Three strictly correlated electrons in a dot of 13 squares

In the continuous plane, the density ρ is constant on unit squares, listed with their lowest corners: A (3,0) 0.1, B (0,1) 0.35, C (1,1) 0.35, D (2,1) 0.25, E (3,1) 0.35, F (0,2) 0.15, G (1,2) 0.2, H (2,2) 0.3, J (0,3) 0.2, K (1,3) 0.3, L (2,3) 0.1, M (3,3) 0.1, P (0,4) 0.25. Pairs at distance d repel with w = 1/d. V is the least mean repulsion of any plan, a joint distribution of the 3 positions with density ρ.

Bounds on V are rounded outwards (lower ones down, upper ones up). Gaps come from the printed numbers.

With ∫rρ = (5.3, 7.2) and ∫r²ρ = 34.10, the mean d² of a pair is at most (34.10 − 79.93/3) ≈ 7.46, which would need a fixed centre of mass. As w is falling and convex in d², V ≥ 1.098.

A plan on cell centres becomes a continuous one, with the same distances, when all particles slide together across their cells. This one gives V ≤ 1.303:
probability | cells | d² | repulsion, rounded
0.1 | AFH | 13, 5, 4 | 0.277 + 0.447 + 0.500 = 1.224
0.15 | BDK | 4, 5, 5 | 0.500 + 0.447 + 0.447 = 1.394
0.05 | BDL | 4, 8, 4 | 0.500 + 0.354 + 0.500 = 1.354
0.05 | BEG | 9, 2, 5 | 0.333 + 0.707 + 0.447 = 1.487
0.1 | BHP | 5, 9, 8 | 0.447 + 0.333 + 0.354 = 1.134
0.15 | CEK | 4, 4, 8 | 0.500 + 0.500 + 0.354 = 1.354
0.1 | CHJ | 2, 5, 5 | 0.707 + 0.447 + 0.447 = 1.601
0.1 | CJM | 5, 8, 9 | 0.447 + 0.354 + 0.333 = 1.134
0.05 | DFL | 5, 4, 5 | 0.447 + 0.500 + 0.447 = 1.394
0.15 | EGP | 5, 18, 5 | 0.447 + 0.236 + 0.447 = 1.130

For a lower bound, take any plan and round each coordinate up or down at random, independently and without bias, to a mesh of spacing h. That adds a variance of h²/6 on average, so if w″ ≤ κ the repulsion rises by at most κh²/6 for each pair and axis, or κh² in all. Lowering 1/d to (3c² − d²)/(2c³) for d < c makes κ = 2/c³. Whatever the plan, each cell's weight goes equally to its corners, giving node occupations m. So for any potential u on the nodes, the rounded plan costs at least the mesh bound, Σmu + min(repulsion − Σu), minimized over all their configurations. For h = 1 and c = 2.5, with an optimal u rounded:
y = 0, x = 3, 4: m = 0.025, 0.025; u = 0.102, 0.003
y = 1, x = 0, 1, 2, 3, 4: m = 0.0875, 0.175, 0.15, 0.175, 0.1125; u = 0.179, 0.32, 0.368, 0.302, 0.118
y = 2, x = 0, 1, 2, 3, 4: m = 0.125, 0.2625, 0.275, 0.225, 0.0875; u = 0.252, 0.446, 0.492, 0.384, 0.184
y = 3, x = 0, 1, 2, 3, 4: m = 0.0875, 0.2125, 0.225, 0.125, 0.025; u = 0.246, 0.418, 0.472, 0.344, 0.172
y = 4, x = 0, 1, 2, 3, 4: m = 0.1125, 0.1875, 0.1, 0.05, 0.025; u = 0.152, 0.252, 0.262, 0.203, 0.078
y = 5, x = 0, 1: m = 0.0625, 0.0625; u = 0, 0.078
Rounded down, Σmu is 0.9533 and the minimum is 0.1684, with particles at (1, 2), (1, 2) and (4, 3).

Finer meshes, with upper bounds from sliding plans across cells of side h (the best of which stands for V in gap/V), give
h | nodes | c | mesh bound | κh², rounded up | V ≥ | V ≤ | gap/V | time
1 | 24 | 2.5 | 1.121 | 0.128 | 0.993 | 1.303 | 25% | 0.02 s
1/2 | 73 | 2.2 | 1.187 | 0.047 | 1.140 | 1.249 | 8.8% | 0.08 s
1/3 | 148 | 2.1 | 1.203 | 0.024 | 1.179 | 1.238 | 4.8% | 0.3 s
1/4 | 249 | 2.1 | 1.205 | 0.014 | 1.191 | 1.235 | 3.6% | 1 s
1/6 | 529 | 2 | 1.2150 | 0.0070 | 1.2080 | 1.2325 | 2.0% | 15 s

Averages over the finest plan (uncertified):
one electron in | the others' centre | nearest neighbour
A, around (3.5, 0.5) | (1.2, 2.7) | 2.5
B, around (0.5, 1.5) | (2.2, 2.6) | 2.1
C, around (1.5, 1.5) | (2.0, 3.0) | 2.0
D, around (2.5, 1.5) | (1.4, 3.0) | 2.1
E, around (3.5, 1.5) | (1.1, 2.6) | 2.3
F, around (0.5, 2.5) | (2.6, 2.3) | 2.1
G, around (1.5, 2.5) | (2.0, 2.5) | 2.0
H, around (2.5, 2.5) | (1.1, 2.4) | 2.0
J, around (0.5, 3.5) | (2.5, 1.8) | 2.2
K, around (1.5, 3.5) | (1.9, 1.6) | 2.1
L, around (2.5, 3.5) | (1.5, 1.9) | 2.2
M, around (3.5, 3.5) | (1.4, 2.2) | 2.5
P, around (0.5, 4.5) | (2.0, 1.9) | 2.7